The two lowest ³P° levels of He, with all forces screened at κ = 0.04

Two electrons move in continuous space around a fixed nucleus of charge 2. In atomic units,
H = p₁²/2 + p₂²/2 − 2exp(−0.04r₁)/r₁ − 2exp(−0.04r₂)/r₂ + exp(−0.04r₁₂)/r₁₂.
The ³P° sector has L = 1, odd parity and antisymmetry in the positions of 1 and 2. Its continuum starts at E∞, the screened 1s energy of He⁺. Enclose its lowest levels E₁ ≤ E₂, relative to the binding energies Bₖ = E∞ − Eₖ, taking the bound on E₃ from a homotopy.

Bounds and the final ranges are rounded outwards (lower ends down, upper ends up), but Ritz values along the path to the nearest. Gaps, shortfalls and margins come from the printed numbers, unless stated otherwise.

The start. Dropping exp(−0.04r₁₂)/r₁₂ leaves H(0), two electrons in −2exp(−0.04r)/r. Counting nodes in interval arithmetic gives −1.92118443 ≤ E∞ ≤ −1.92118442. Every other orbital lies above −0.43, and twice that exceeds E∞, so below E∞ one electron stays in 1s. Screening raises a level by between 0 and 0.08:
orbital | Coulomb | screened ≥ | Coulomb + 0.08
2p | −0.500000 | −0.423855 | −0.420000
3p | −0.222222 | −0.151411 | −0.142222
4p | −0.125000 | −0.060938 | −0.045000
5p | −0.080000 | −0.023645 | 0
6p | −0.055556 | −0.007467 | 0.024444
7p | −0.040816 | −0.001203 | 0.039184
Adding E∞, the lowest ³P° levels of H(0) are at least −2.34504 (1s2p), −2.07260 (1s3p), −1.98213 (1s4p), −1.94483 (1s5p), −1.92866 (1s6p) and −1.92239 (1s7p).

The homotopy. H(t) = H(0) + t exp(−0.04r₁₂)/r₁₂ increases with t, so a lower bound on a level holds for all later t. Each step picks a t at which level j is still under the known bound ρ on level j + 1, and bounds level j by Temple's inequality, Eⱼ ≥ ⟨H⟩ − σ²/(ρ − ⟨H⟩), for a function of 138 terms with variance σ². It starts from H(0)'s level 6, and rounds each bound down:
t | known | ⟨H(t)⟩ | σ² | new
0.46 | E₆ ≥ −1.92239 | −1.922643 | 6.92e-8 | E₅ ≥ −1.92292
0.82 | E₅ ≥ −1.92292 | −1.923371 | 2.251e-7 | E₄ ≥ −1.92388
1 | E₄ ≥ −1.92388 | −1.927397 | 6.48e-7 | E₃ ≥ −1.92759
So the index falls from 6 to 3, and that level's Ritz value at t = 1 is −1.92740.

The lowest Ritz values along the path, in the homotopy's space of 138 terms, with – for those above E∞:
t | E₁ | E₂ | E₃ | E₄ | E₅
0 | −2.34504 | −2.07259 | −1.98212 | −1.94483 | −1.92865
0.25 | −2.24673 | −2.03285 | −1.96347 | −1.93590 | −1.92481
0.5 | −2.15849 | −1.99853 | −1.94806 | −1.92905 | −1.92234
0.75 | −2.08160 | −1.96993 | −1.93599 | −1.92432 | −1.92120
1 | −2.01772 | −1.94745 | −1.92740 | −1.92171 | –

Temple and Lehmann. Take the bound on E₃ as ρ = −1.92759. No level lies between E₂ and ρ, so (H − E₂)(H + 1.92759) ≥ 0. Any ψ with ⟨H⟩ < −1.92759 and variance σ² then gives E₂ ≥ ⟨H⟩ − σ²/(−1.92759 − ⟨H⟩). Temple's bound uses the second Rayleigh–Ritz function, and Lehmann's the function that maximizes the right-hand side, among
ψ = [w₂P(Ω) + w₁P(Ω − 2)] exp(−2r₁ − 0.56r₂) + w₂P(Ω − 2) exp(−3r₁ − 3r₂) − (1 ↔ 2),
where wⱼ = xⱼ + iyⱼ, and each P(n) is any polynomial of degree n in r₁, r₂, r₁₂ (absent for n < 0). The table gives the Ritz upper bound, that function's variance, the two lower bounds, and the gap from Lehmann to Ritz.
Ω | terms | Ritz | σ² | Temple | Lehmann | gap/B₂ | seconds
1 | 4 | −1.902 | 0.0159 | – | – | – | 0.06
2 | 12 | −1.9374 | 0.00645 | −2.60 | −2.018 | 3.1 | 0.2
3 | 28 | −1.9453 | 0.00183 | −2.05 | −1.959 | 0.52 | 0.4
4 | 55 | −1.9469 | 6.50e-4 | −1.981 | −1.9493 | 0.091 | 0.8
5 | 96 | −1.94736 | 1.70e-4 | −1.9560 | −1.94765 | 0.011 | 2
6 | 154 | −1.947439 | 3.71e-5 | −1.9494 | −1.947479 | 0.0015 | 5
Up to Ω = 1 the Ritz value exceeds −1.92759, so no lower bound is given. Interval arithmetic certifies −1.947479 ≤ E₂ ≤ −1.947439, and the upper bound gives the scale B₂ ≈ 0.02625.

A certificate of 9 terms:
ψ = (1 − 0.35r₂ + 0.1r₁₂ + 0.092r₂² − 0.011r₁r₂ + 0.011r₁r₁₂ − 0.014r₁₂² − 0.013r₂³ + 0.00081r₂r₁₂²) w₂ exp(−2r₁ − 0.56r₂) − (1 ↔ 2)
has ⟨H⟩ ≈ −1.9454 and σ² ≈ 4.71e-4. Subtracting 4.71e-4/0.01781 gives E₂ ≥ −1.972, which is 0.94 B₂ short of the upper bound. Refitting without each term in turn, with unrounded coefficients, multiplies the shortfall by 2.1, 2.0, 1.6, 2.1, 1.1, 1.1, 1.4, 2.9, 1.2.

What mattered for E₂. With the space at Ω = 5 restricted in one way at a time, the unrounded bounds lie this far from the unrounded Ritz value at Ω = 6, in units of B₂:
restriction | terms | Ritz above | Lehmann below
full space | 96 | 0.0027 | 0.0079
without exp(−3r₁ − 3r₂) | 76 | 0.0044 | 0.036
no r₁₂ in P | 41 | 0.0096 | 0.54
even powers of r₁₂ in P | 60 | 0.0038 | 0.33
P linear in r₁₂ | 68 | 0.0028 | 0.038
P quadratic in r₁₂ | 84 | 0.0027 | 0.0089
only the factor w₂ | 76 | 0.0028 | 0.011

Level 1. The lower bound on E₂, rounded down, now serves as ρ = −1.9475, with
ψ = [w₂P(Ω) + w₁P(Ω − 2)] exp(−2r₁ − 0.85r₂) + w₂P(Ω − 2) exp(−3r₁ − 3r₂) − (1 ↔ 2).
Ω | terms | Ritz | σ² | Temple | Lehmann | gap/B₁ | seconds
0 | 1 | −1.9768 | 0.0274 | −2.92 | −2.92 | 9.8 | 0.03
1 | 4 | −2.0095 | 0.00689 | −2.13 | −2.094 | 0.88 | 0.06
2 | 12 | −2.0168 | 0.00145 | −2.038 | −2.0215 | 0.049 | 0.2
3 | 28 | −2.01761 | 3.41e-4 | −2.0225 | −2.01841 | 0.0083 | 0.4
4 | 55 | −2.017713 | 4.34e-5 | −2.01834 | −2.01783 | 0.0012 | 0.7
5 | 96 | −2.0177226 | 5.10e-6 | −2.017796 | −2.017737 | 1.5e-4 | 2
6 | 154 | −2.0177234 | 4.94e-7 | −2.0177305 | −2.0177249 | 1.6e-5 | 4
At Ω = 2, by the unrounded values, Lehmann gives up about 6.1e-4 in ⟨H⟩ to cut σ² from 0.00145 to 3.59e-4. So −2.0177249 ≤ E₁ ≤ −2.0177234, and the upper bound gives the scale B₁ ≈ 0.09654.

A certificate of 8 terms:
ψ = (1 + 0.2r₁₂ + 0.05r₂² − 0.057r₁r₂ + 0.057r₁r₁₂ − 0.032r₁₂² + 0.0097r₂³ + 0.002r₁₂³) w₂ exp(−2r₁ − 0.85r₂) − (1 ↔ 2)
has ⟨H⟩ ≈ −2.01741 and σ² ≈ 1.93e-4. Subtracting 1.93e-4/0.06991 gives E₁ ≥ −2.0202, which is 0.026 B₁ short of the upper bound. Refitted without each term in turn, the shortfall grows by factors of 34, 7.5, 2.5, 4.3, 4.4, 2.8, 2.2, 1.7.

Uncertified moments of three trial functions for E₁, where a cusp is the mean logarithmic slope of ψ at contact:
function | Ritz, Ω = 2 | Lehmann, Ω = 2 | Ritz, Ω = 6
⟨r₁⟩ = ⟨r₂⟩ | 2.586 | 2.478 | 2.711
⟨r₁₂⟩ | 4.526 | 4.316 | 4.772
⟨1/r₁₂⟩ | 0.2714 | 0.2827 | 0.2633
cusp in r₁ (Kato's value: −2) | −2.001 | −2.000 | −2.000

What the starting level buys:
start at t = 0 | steps in t | E₃ ≥ | margin over E₂'s upper bound, in B₂
E₃ ≥ −1.98213 | none | −1.98213 | too low
E₄ ≥ −1.94483 | 0.545 | −1.9465 | 0.036
E₅ ≥ −1.92866 | 0.495, 0.895 | −1.93138 | 0.61
E₆ ≥ −1.92239 | 0.46, 0.82, 1 | −1.92759 | 0.76

What follows. One unit of energy is about 27.211 eV, and the approximate values come from the lower ends. The last 2 columns show how far each lower bound falls short of the best upper one, divided by that level's scale.
k | Bₖ | ≈ Bₖ in eV | H(0) | Lehmann
1 | 0.0965389 to 0.0965405 | 2.63 | 3.4 | 1.6e-5
2 | 0.026254 to 0.026295 | 0.714 | 4.8 | 0.0015
The third ³P° level is bound by at most 0.0065.